Boundary terms in a cluster bound for the infinite-U Hubbard model on a chain with triangles and four sites per cell at n = 3/8

Spin-½ electrons move on an infinite one-dimensional lattice with sites A, B, C and D in each cell, and the operators c are projected so that no site is doubly occupied. Each cell's bonds, with the far end's cell offset in brackets, are of five types:
  α: A–B, A–C
  β: A–D
  γ: B–D, C–D
  δ: A–C(1), B–A(1)
  ζ: B–C(1)
Coordination numbers are 5 for A, 4 for B and C, and 3 for D.

  H = −Σ_bonds t T_ij,

with T_ij = Σ_σ (c†_iσ c_jσ + h.c.) and n_i = n_i↑ + n_i↓. Here t = 1. There are n = 3/8 electrons per site, or 3/2 per cell, and e is the ground-state energy per site.

Take the cluster A0 B0 C0 D0 A1 C1, with sites numbered 1 to 6 in that order. Sites are named by position, so B1 is site B of cell 1. Which equalities between the means of equivalent operators raise its lower bound on e most, starting from equal weights?

Bounds are rounded outwards (lower ones down, upper ones up). Gaps and percentages come from the printed numbers.

Averaging a ground state over the lattice's symmetries keeps its energy and gives equivalent terms equal means. The equivalent sites are B ~ C. So if a cluster operator h has the same total coefficient, for each type of term, as one cell of H − μ Σ n_i, then 4e − 1.5μ = ⟨h⟩, which is at least the lowest level λ of h over all sectors of particle number and Sᶻ. Each bound has its own best μ, and a cluster's means refer to a mixture of the lowest states of h with the right density. The cluster has the bonds α 12 13 56, β 14, γ 24 34, δ 16 25, ζ 26. Equal weights give
  h = −(2/3)(T_12 + T_13 + T_56) − (T_14 + T_16 + T_24 + T_25 + T_26 + T_34) − μ[0.5(n_1 + n_5) + (2/3)(n_2 + n_3 + n_6) + n_4],
and e ≥ −1.1293 at μ ≈ −0.27. The largest sector has 90 states. Some of the means that should agree are (uncertified)
  T_12 0.517, T_13 0.518, T_56 0.546;
  T_24 0.520, T_34 0.597;
  T_16 0.561, T_25 0.580;
  n_1 0.409, n_5 0.319;
  n_2 0.422, n_3 0.318, n_6 0.377.

Upper bounds come from trial states. Uncorrelated sites, filled at random, have energy 0. A Fermi sea with one fixed spin direction on each site (a net spin of 0.19 per site) gives e ≤ −0.8302. Matrix-product states of bond dimension 16, 40 and 100 give e ≤ −0.9859, −0.9917 and −0.9928. A gap is the distance from a lower bound to −0.9928, relative to the energy 0.9928 gained over the uncorrelated sites.

If operators F and G are equivalent in the lattice, a multiple of F − G may be added to h, and the best one forces ⟨F⟩ = ⟨G⟩. We write S_i for the spin at i and S_ij = ½ c†_i σ c_j + h.c. (σ being the Pauli matrices). For the five types of operator whose means disagree most, among simple ones on up to three orbitals, imposing just the most violated relation gives
  n_2 T_14 − n_3 T_14, with mean 0.116: e ≥ −1.1207;
  n_2 − n_3, with mean 0.104: e ≥ −1.1256;
  n_1 T_26 − n_5 T_26, with mean 0.094: e ≥ −1.1242;
  n_2 T_34 − n_3 T_24, with mean 0.092: e ≥ −1.1224;
  n_1 − n_5, with mean 0.090: e ≥ −1.1267.
Each step below makes such trials and keeps the best, reoptimizing all coefficients. An arrow is a translation, and ~ another symmetry.
step | F | G | their sites | ⟨F⟩, ⟨G⟩ before | both after | lower bound | its rise as a share of the starting gap
1 | n_2 T_14 | n_3 T_14 | B0 A0 D0 ~ C0 A0 D0 | 0.230, 0.114 | 0.176 | −1.1207 | 6.3%
2 | n_1 T_26 | n_5 T_26 | A0 B0 C1 ~ A1 B0 C1 | 0.202, 0.106 | 0.159 | −1.1152 | 4.0%
3 | T_34 | T_24 | C0 D0 ~ B0 D0 | 0.601, 0.530 | 0.560 | −1.1139 | 1.0%
4 | S_1·S_3 | S_1·S_2 | A0 C0 ~ A0 B0 | −0.051, −0.072 | −0.064 | −1.1123 | 1.2%
5 | S_6·S_15 | S_2·S_15 | C1 A0 A1 ~ B0 A0 A1 | −0.087, −0.110 | −0.100 | −1.1111 | 0.9%
6 | T_56 | T_13 | A1 C1 → A0 C0 | 0.574, 0.499 | 0.532 | −1.1098 | 1.0%
7 | S_5·S_26 | S_1·S_26 | A1 B0 C1 ~ A0 B0 C1 | −0.092, −0.109 | −0.104 | −1.1091 | 0.5%
8 | T_16 | T_25 | A0 C1 ~ B0 A1 | 0.574, 0.552 | 0.564 | −1.1090 | 0.1%
9 | n_2 T_13 | n_3 T_12 | B0 A0 C0 ~ C0 A0 B0 | 0.198, 0.187 | 0.196 | −1.1086 | 0.3%
10 | S_3·S_24 | S_2·S_34 | C0 B0 D0 ~ B0 C0 D0 | −0.095, −0.100 | −0.099 | −1.1084 | 0.1%
11 | n_2 T_56 | n_6 T_12 | B0 A1 C1 ~ C1 A0 B0 | 0.153, 0.149 | 0.151 | −1.1083 | 0.1%
12 | n_2 T_34 | n_3 T_24 | B0 C0 D0 ~ C0 B0 D0 | 0.181, 0.177 | 0.179 | −1.1082 | 0.1%

Steps 1, 2, 4, 5, 7, 9, 10, 11 and 12 bring in operators that h did not contain. Rounded to three decimals, the final certificate, at μ = −0.517, adds to h
  −0.162(n_2 T_14 − n_3 T_14) + 0.326(n_1 T_26 − n_5 T_26) + 0.359(T_34 − T_24) + 0.849(S_1·S_3 − S_1·S_2) + 0.455(S_6·S_15 − S_2·S_15) + 0.208(T_56 − T_13) + 0.314(S_5·S_26 − S_1·S_26) + 0.112(T_16 − T_25) + 0.352(n_2 T_13 − n_3 T_12) + 0.353(S_3·S_24 − S_2·S_34) + 0.156(n_2 T_56 − n_6 T_12) + 0.135(n_2 T_34 − n_3 T_24).
With 0, 1, 2, … electrons the lowest levels are about 0.00, −2.58, −3.657, −3.657, −2.99, −1.44, 1.33. The proved minimum gives e ≥ [−3.6573 − 0.517 × 1.5]/4 = −1.1082.

Optimizing the weights of H's terms imposes 7 relations and gives −1.1139. Whole families add to that:
family | more relations | lower bound | share of that gap closed
+ S_k·S_ij | 11 | −1.1076 | 5.2%
+ S_i·S_j | 4 | −1.1094 | 3.7%
+ n_k T_ij | 11 | −1.1096 | 3.6%
+ n_i n_j | 4 | −1.1108 | 2.6%
+ n_k S_i·S_j | 11 | −1.1115 | 2.0%
+ n_k n_i n_j | 3 | −1.1132 | 0.6%
+ the families on up to two orbitals together | 8 | −1.1094 | 3.7%
+ the families on up to three orbitals together | 44 | −1.1061 | 6.4%
The single families' largest mismatches at the optimized weights are S_3·S_14 −0.080 against S_2·S_14 −0.121; S_1·S_3 −0.044 against S_1·S_2 −0.073; n_4 T_12 0.144 against n_4 T_13 0.117; n_1 n_2 0.105 against n_1 n_3 0.094; n_2 S_1·S_3 −0.004 against n_3 S_1·S_2 −0.010; n_1 n_5 n_6 0.013 against n_1 n_2 n_5 0.010.
The last row took 0.8 s from a warm start, and the twelve chosen relations reach 91% of its gain over their starting point.

The gap 0.1133 of the best bound splits among the terms of H by the difference of their uncertified means:
term | coefficient per site | mean in the bound | in the best trial state | part of the gap
T_ij on α bonds | −0.5 | 0.5336 | 0.5100 | 0.012
T_ij on β bonds | −0.25 | 0.5735 | 0.5611 | 0.003
T_ij on γ bonds | −0.5 | 0.5500 | 0.5024 | 0.024
T_ij on δ bonds | −0.5 | 0.5603 | 0.4201 | 0.070
T_ij on ζ bonds | −0.25 | 0.5628 | 0.5452 | 0.004

Result: −1.1061 ≤ e ≤ −0.9928, a gap of 11%. The lower bound comes from adding the families on up to three orbitals together, by a separate certificate that is not shown. The best mean-field energy found, −0.8302, is too high by 0.1626 to 0.2759.